Inner projections for two electrons on a sphere around a magnetic monopole

Two electrons on a sphere that is pierced evenly by six flux quanta have H = ½(π₁² + π₂²) + V, with V = 2/r along the chord r, for unit radius. For a radius of 2 bohr the energy is E/4 hartree. The π are kinetic momenta, every Landau level is kept, and there is no Zeeman term. E is the lowest level with total angular momentum 0, whose states are spatially symmetric.

Bounds are rounded outwards (lower ones down, upper ones up). Gaps come from the printed numbers.

Write the state as f(r) times the free state in the lowest Landau level. On f, H = 3 + K + V, and means ⟨…⟩ have the weight r¹³ on [0, 2]. Here Krᵏ = ¼k(k + 14) rᵏ − k(k + 12) rᵏ⁻², so Kr = −13/r + (15/4)r and Kr² = −28 + 8r². Its levels are 0, 8, 18, … ⟨Krᵏ⟩ = 0 and ⟨r⟩ = 28/15 give ⟨r⁻¹⟩ = 7/13, ⟨r²⟩ = 7/2, ⟨r³⟩ = 112/17, ⟨r⁴⟩ = 112/9 and ⟨r⁵⟩ = 448/19.

Schwarz's inequality gives V ≥ |g⟩⟨g|/⟨g²/V⟩ for any g. Choosing g = (K − ε)f makes this weaker repulsion solvable: it lifts as many of K's levels above ε as the quadratic form G = ⟨fg⟩ + ⟨g²/V⟩ has negative directions. Try f = 1 + (2/13)r, with Kf = −2/r + (15/26)r and 1/V = r/2:
⟨f²⟩ = ⟨1 + (4/13)r + (4/169)r²⟩ = 1 + 112/195 + 14/169 = 4201/2535
⟨f Kf⟩ = ⟨−2/r − 4/13 + (15/26)r + (15/169)r²⟩ = −14/13 − 4/13 + 14/13 + 105/338 = 1/338
⟨rf²⟩ = ⟨r + (4/13)r² + (4/169)r³⟩ = 28/15 + 14/13 + 448/2873 = 133574/43095
⟨rf Kf⟩ = ⟨−2 − (4/13)r + (15/26)r² + (15/169)r³⟩ = −2 − 112/195 + 105/52 + 1680/2873 = 5107/172380
⟨r(Kf)²⟩ = ⟨4/r − (30/13)r + (225/676)r³⟩ = 28/13 − 56/13 + 6300/2873 = 112/2873.
So G ≈ 0.022450 − 1.6868ε + 1.5498ε², negative from 0.013 to 1.075. Hence E − 3 ≥ 1.074. This f has the exact cusp, so (K + V)f = 4/13 + (15/26)r, with mean 1.07629 and variance 0.00159. Temple's bound with the free level 8 is 1.076.

At ε = 1.076, one level must be lifted:
f = 1 + 0.13r − 0.0095r²
g = −1.69/r − 0.81 + 0.34762r − 0.065778r²
⟨fg⟩ ≈ ⟨−1.69/r − 1.0297 + 0.258375r − 0.0128924r² − 0.01185353r³ + 0.000624891r⁴⟩ ≈ −1.572841
⟨g²/V⟩ ≈ ⟨1.42805/r + 1.3689 − 0.2594278r − 0.1704074r² + 0.1137r³ − 0.02286575r⁴ + 0.002163373r⁵⟩ ≈ 1.572700.
G ≈ −0.000141 < 0, so E − 3 ≥ 1.076. Bazley's projection on 1, 2, 4 and 8 of K's eigenfunctions gives 1.0714, 1.07595, 1.0760953 and 1.076096633.

Building f from the first n of 1, r, r², …, with Rayleigh–Ritz in the same, encloses E − 3. Gaps are relative to V's shift of this level, about 1.08.
n | lower | upper | gap | time
2 | 1.076086 | 1.076098 | 0.0011% | 8 ms
3 | 1.076096586 | 1.076096640 | 5.0×10⁻⁶% | 8 ms
So, with Bazley's lower bound, 4.076096633 ≤ E ≤ 4.076096640.